Driven two-photon Jaynes–Cummings model with a Kerr term: lowest level of a sector

A doublet (σz = ±1, σ₊ = σ₋† = |↑⟩⟨↓|) couples to an untruncated oscillator a. In units of a's quantum,
H = a†a + 0.5σz + 0.2a†²a² + 0.6(a²σ₊ + a†²σ₋) + (σ₊ + σ₋).
Enclose the lowest energy E among the states that H connects to |0,↓⟩ (no quanta).

Bounds are rounded outwards (lower ones down, upper ones up). Gaps, misses and percentage errors come from the printed numbers.

a²σ₊ annihilates |0,↓⟩, and σ₊ and a†²σ₋ alternately generate |0,↓⟩, |0,↑⟩, |2,↓⟩, |2,↑⟩, |4,↓⟩, …. In this chain d(n) = ⟨n|H|n⟩ and β(n) = ⟨n−1|H|n⟩², counting sites from 0.
|2j,↓⟩: d(2j) = 2j − 0.5 + 0.2(2j)(2j−1) = 0.8j² + 1.6j − 0.5, β(2j) = 0.36(2j)(2j−1).
|2j,↑⟩: d(2j+1) = 2j + 0.5 + 0.2(2j)(2j−1) = 0.8j² + 1.6j + 0.5, β(2j+1) = 1.
Thus d = −0.5, 0.5, 1.9, 2.9, 5.9, 6.9, 11.5, 12.5, … and β = 0, 1, 0.72, 1, 4.32, 1, 10.8, 1, ….

For any weight q > 0, a link can lower the energy by at most qψ(n)² + (β/q)ψ(n−1)², by a completed square. So H ≥ diag R, with R(n) = d(n) − q(n) − β(n+1)/q(n+1) and q(0) = 0. The weights q(2j) = 2j and q(2j+1) = 1.25 give
R(2j) = 0.8j² + 1.6j − 0.5 − 2j − 0.8 = 0.8j² − 0.4j − 1.3,
R(2j+1) = 0.8j² + 1.6j + 0.5 − 1.25 − 0.36(2j+1) = 0.8j² + 0.88j − 1.11.
So R = −1.3, −1.11, −0.9, 0.57, 1.1, … and E ≥ R(0) = −1.3.

Now keep sites 0 to 4 exact. For the tail, q(2j) = 1.6(2j) and q(2j+1) = 1.6 give
R(2j) = 0.8j² + 1.6j − 0.5 − 1.6(2j) − 0.625 = 0.8j² − 1.6j − 1.125,
R(2j+1) = 0.8j² + 1.6j + 0.5 − 1.6 − 0.225(2j+1) = 0.8j² + 1.15j − 1.325.
Beyond site 4, R(n) ≥ R(6) = 1.275 ≥ x = −1.196, so there the pivots of H − x, eliminated inwards by p(n) = d(n) − x − β(n+1)/p(n+1), are at least q(n). From q(5) = 1.6, rounding down:
p(4): 7.096 − 1/1.6 → 6.471
p(3): 4.096 − 4.32/6.471 → 3.428
p(2): 3.096 − 1/3.428 → 2.804
p(1): 1.696 − 0.72/2.804 → 1.439
p(0): 0.696 − 1/1.439 → 0.001
All are positive, so E ≥ −1.196. The state ψ = (50, −35, 11, −3, 1) has Σψ² = 3856 and Σdψ² = −1250 + 612.5 + 229.9 + 26.1 + 5.9 = −375.6, and the links subtract 2(1750√1 + 385√0.72 + 33√1 + 3√4.32) ≥ 4231.8, so ⟨H⟩ ≤ (−375.6 − 4231.8)/3856 ≤ −1.194.

The coupling lowers the level by S = d(0) − E ≈ 0.695. Each row is a separate certificate, whose pivots keep more digits than the worked ones.
last site kept | lower (pivots) | upper (chain cut there) | gap/S | time
1 | −1.93 (tail) | −1.11 | 1.2 | 2 ms
2 | −1.207 | −1.187 | 0.029 | 2 ms
3 | −1.1953 | −1.1938 | 0.0022 | 2 ms
4 | −1.19522 | −1.19507 | 2.2e-4 | 3 ms
6 | −1.19510643 | −1.19510624 | 2.7e-7 | 4 ms
7 | −1.1951062700 | −1.1951062673 | 3.9e-9 | 3 ms
(tail): set by the least R further out.

The bound −1.3 misses by 15% of S, of which 73% is ⟨R⟩ − R(0) and 27% the dropped squares. Uncertified, ⟨a†a⟩ ≈ 0.0633 and ⟨σz⟩ ≈ −0.364.

Second-order perturbation theory about site 0 gives −0.5 − 1/1 ≈ −1.500, which is too low by 44% of S. Fourth order adds (1/1²)(1/1 − 0.72/2.4) ≈ 0.700, and the sum, −0.800, is too high by 57% of S.

With the couplings scaled by λ, new round weights, and the miss and S taken from each row's upper bound:
λ | bound from the least R | E | its miss/S
0.25 | −0.56250 | [−0.56001, −0.56000] | 4.2%
0.5 | −0.7500 | [−0.7180, −0.7179] | 15%
1.5 | −2.000 | [−1.787, −1.786] | 17%
2 | −2.652 | [−2.467, −2.466] | 9.5%
3 | −5.100 | [−4.315, −4.314] | 21%